Two electrons in an elliptic quantum dot

Two electrons in a trap with frequencies 1 and 1.2 have the relative Hamiltonian H = p² + ¼[x² + 1.44y²] + λ/r on ℝ², in oscillator units, with λ = 6. E₁ ≤ E₂ ≤ … are its singlet levels that are odd in x and odd in y.

Bounds, including ρ, are rounded outwards (lower ones down, upper ones up). Gaps come from the printed numbers.

At λ = 0, the levels (i + ½) + 1.2(j + ½), with i odd and j odd, begin with 3.3 at (1, 1), 5.3 at (3, 1), 5.7 at (1, 3), 7.3 at (5, 1), 7.7 at (3, 3), 8.1 at (1, 5) and 9.3 at (7, 1). The tangent 6/r ≥ 9/2.78 − 3r²/2.78³ takes 0.55853 off each squared trap frequency, leaving modes 0.6644 and 0.9389. So E₁ ≥ 5.642 from 3.2374 + 1.5 × 0.6644 + 1.5 × 0.9389 and E₂ ≥ 6.971 from 3.2374 + 3.5 × 0.6644 + 1.5 × 0.9389.

Trial functions are rᵏ sin lθ exp(−0.275r²), with θ the angle from the x axis and |l| ≤ k ≤ D. H sends rᵏ to (l² − k²)rᵏ⁻² + λrᵏ⁻¹ + (1.1k + 1.1)rᵏ + (0.0575 − 0.11 cos²θ)rᵏ⁺², and between l = 2, 4 and 6, cos²θ has diagonal 1/2, 1/2, 1/2 and couplings 1/4 and 1/4.

Levels rise with λ, and if Eₙ₊₁ ≥ ρ, a state with mean η < ρ and variance σ² proves Eₙ ≥ η − σ²/(ρ − η). So start from E₇ ≥ 9.3, and raise λ while the Ritz value of E₆ (D = 28) stays under that.
λ | Ritz values just below η | η − σ²/(ρ − η) | from here on
3.2 | 6.50, 6.98, 8.37, 8.77 | 9.25603 − (1.34×10⁻²⁵)/(9.3 − 9.25603) | E₆ ≥ 9.256
4.6 | 5.36, 6.99, 7.52, 8.80 | 9.2197 − (1.1×10⁻²⁴)/(9.256 − 9.2197) | E₅ ≥ 9.219
5.8 | 5.84, 7.40, 7.98 | 9.1671 − (1.0×10⁻²³)/(9.219 − 9.1671) | E₄ ≥ 9.167

At λ = 6, take ρ = 9.167. On the lowest three Ritz vectors, each negative eigenvalue μ of H − ρ against (H − ρ)² gives one of Lehmann's lower bounds ρ + 1/μ, from E₃ down. E₁'s gap is relative to its Coulomb shift 2.62.
D | functions | E₃ | E₂ | E₁ | σ² for E₁ | gap | time
4 | 4 | [7.68, 8.15] | [7.25, 7.67] | [5.9165, 5.9244] | 0.021 | 0.30% | 7 ms
6 | 9 | [8.0425, 8.0519] | [7.459, 7.473] | [5.918672, 5.918767] | 0.00030 | 0.0036% | 8 ms
8 | 16 | [8.04992, 8.05005] | [7.46633, 7.46660] | [5.91871112, 5.91871193] | 2.6×10⁻⁶ | 3.1×10⁻⁵% | 10 ms
12 | 36 | [8.050024041, 8.050024049] | [7.466520819, 7.466520843] | [5.918711576, 5.918711577] | 8.6×10⁻¹¹ | 3.8×10⁻⁸% | 20 ms
For E₁ alone, ρ = 6.971 would have served too. E₁'s trial state has weights 0.9780, 0.0218, 0.0002 in l = 2, 4, 6, and under 0.0001 in each other l.